Delsarte–Yudin bounds for 150 particles on the sphere S⁷ with the Coulomb repulsion 1/r

N = 150 classical particles lie on the unit sphere in ℝ⁸, and r is the chord between two. The energy E sums 1/r over all 11175 pairs, and E₀ is its minimum.

Bounds are rounded outwards (lower ones down, upper ones up). Gaps come from the printed bounds.

With t = x·y = 1 − r²/2, a pair has f(t) = 1/(2 − 2t)^(1/2). The zonal polynomials of S⁷ are P₁ = t, P₂ = (8t² − 1)/7, P₃ = (10t³ − 3t)/7, P₄ = (40t⁴ − 20t² + 1)/21, P₅ = (56t⁵ − 40t³ + 5t)/21, P₆ = (896t⁶ − 840t⁴ + 180t² − 5)/231, … By the addition theorem, each structure factor S_k = 1 + (1/75) Σ_pairs P_k(t) is a sum of squares. For h = Σ c_k P_k,
E = 11250 c₀ − 75 h(1) + Σ_pairs (f − h) + 75 Σ_(k≥1) c_k S_k,
so E₀ ≥ 11250 c₀ − 75 h(1) if h ≤ f and c₁, c₂, … ≥ 0.

Where should h touch f? The uniform moments are ⟨t^j⟩ = 0, 1/8, 0, 3/80, 0, 1/64, … If S₁ to S_m vanished, a particle's 149 partners would have Σ t^j = 150⟨t^j⟩ − 1 = −1, 71/4, −1, 37/8, −1, 43/32, … up to j = m. Rule m, the Gauss or Radau quadrature for these sums, puts w partners at each root t of a polynomial. As f's derivatives are nonnegative, its Hermite interpolant there is an h ≤ f. Each has c_k ≥ 0, and proves E₀ ≥ 75 Σ w f. The last column is the rule's own 1 + Σ w P_(m+1)(t), which no real configuration can make negative. All entries are calculated from the unrounded t and w.
m | polynomial | t (w) | f(t) | lower bound | S_(m+1)
1 | 149t + 1 | −0.007 (149) | 0.7047 | 7875 | −20
2 | (t + 1)(592t − 67) | −1 (16.05), 0.113 (132.95) | 0.5000, 0.7509 | 8089 | −21
3 | 564t² + 28t − 67 | −0.370 (70.6), 0.321 (78.4) | 0.6040, 0.8580 | 8243.2 | −4.7
4 | (t + 1)(670t² − 78t − 67) | −1 (2.92), −0.263 (83.28), 0.380 (62.8) | 0.5000, 0.6291, 0.8978 | 8267.8 | −4.1
5 | 530t³ + 140t² − 131t − 14 | −0.602 (22.14), −0.100 (80.34), 0.438 (46.52) | 0.5587, 0.6741, 0.9432 | 8280.58 | 0.14
At m = 6 the rule needs w = −0.15 at t = −1. Rule 5 has S₇ = 3.0, S₈ = 2.0, S₉ = −0.52, S₁₀ = 0.55, S₁₁ = 1.6.

For an explicit h of degree 5, round the nodes to −0.6, −0.6, −0.1, −0.1, 0.4, 0.4 (doubled where h is tangent). Calculated unrounded and shown to 6 decimals, f's divided differences are
order 0: 0.559017, 0.559017, 0.6742, 0.6742, 0.912871, 0.912871
order 1: 0.174693, 0.230366, 0.306454, 0.477342, 0.760726
order 2: 0.111346, 0.152177, 0.341775, 0.566767
order 3: 0.081663, 0.189598, 0.449984
order 4: 0.107935, 0.260386
order 5: 0.152452
h = 0.559017 + 0.174693(t + 0.6) + 0.111346(t + 0.6)² + 0.081663(t + 0.6)²(t + 0.1) + 0.107935(t + 0.6)²(t + 0.1)² + 0.152452(t + 0.6)²(t + 0.1)²(t − 0.4)
= 0.707026 + 0.351999t + 0.258956t² + 0.240394t³ + 0.260386t⁴ + 0.152452t⁵
= 0.74916 + 0.443174 P₁ + 0.340505 P₂ + 0.244502 P₃ + 0.136703 P₄ + 0.057169 P₅.
Here f − h = (t + 0.6)²(t + 0.1)²(t − 0.4)² f⁽⁶⁾(ξ)/720 ≥ 0, h(1) = 1.971213 and E₀ ≥ 8280.2.

Rule 5 violates S₉ ≥ 0. Linear programs go further, with h ≤ f proved in interval arithmetic.
degree | k > 5 held at S_k ≈ 0 | nearest shells t (w) with w ≥ 0.01, uncertified | lower bound | next S_k ≤ −0.002 (k ≤ 20) | seconds
9 | 9 | −0.458 (17.88), −0.075 (75.34), 0.442 (45.13) | 8281.06 | – | 0.05

The best of 228 numerical descents has, numerically, 150 inequivalent sites, with t from −0.843 to 0.598. Its verified energy gives 8281.06 ≤ E₀ ≤ 8284.02. Random positions average 8409.8, so the correlation energy (the amount that the upper bound saves) is 125.8. Relative to the correlation energy, the gap is 325% at degree 1, 155% at 2, 32% at 3, 13% at 4, 2.7% at 5 and 2.4% at 9.

Of the remaining gap of 2.96, Σ (f − h) supplies 67.1% (all shares are uncertified, and from unrounded values). Here the trial's pairs are assigned to the relaxed optimum's nearest shell in t:
r | partners, relaxed | partners, trial | share of gap
1.056 | 45.1 | 46.85 | 51.0%
1.467 | 75.3 | 69.68 | 12.6%
1.708 | 17.9 | 22.67 | 1.1%
1.826 | 10.6 | 9.8 | 2.4%
The S_k supply 32.9%. Forbidding P_k at degree 9 adds the last column to the relative gap. A 0 means zero within the solvers' tolerance.
k | c_k | relaxed S_k | trial S_k | share of gap | loss
1 | 0.444 | 0 | 4.4×10⁻⁹ | under 0.1% | 1400%
2 | 0.345 | 0 | 7.2×10⁻⁵ | 0.1% | 288%
3 | 0.251 | 0 | 0.00055 | 0.3% | 129%
4 | 0.145 | 0 | 0.0054 | 2.0% | 27%
5 | 0.0599 | 0 | 0.042 | 6.4% | 9.0%
6 | 0 | 0.37 | 1.1 | 0% | 0
7 | 0 | 2.6 | 2.0 | 0% | 0
8 | 0 | 1.9 | 1.1 | 0% | 0
9 | 0.0136 | 0 | 0.70 | 24.1% | 0.39%

No slack term can exceed the gap, so a ground state has every r ≥ 0.2 (by interval bounds on the last f − h; the trial's least is 0.897) and S₁ ≤ 2.96/(75c₁) ≤ 0.089, or |Σx| ≤ 3.7.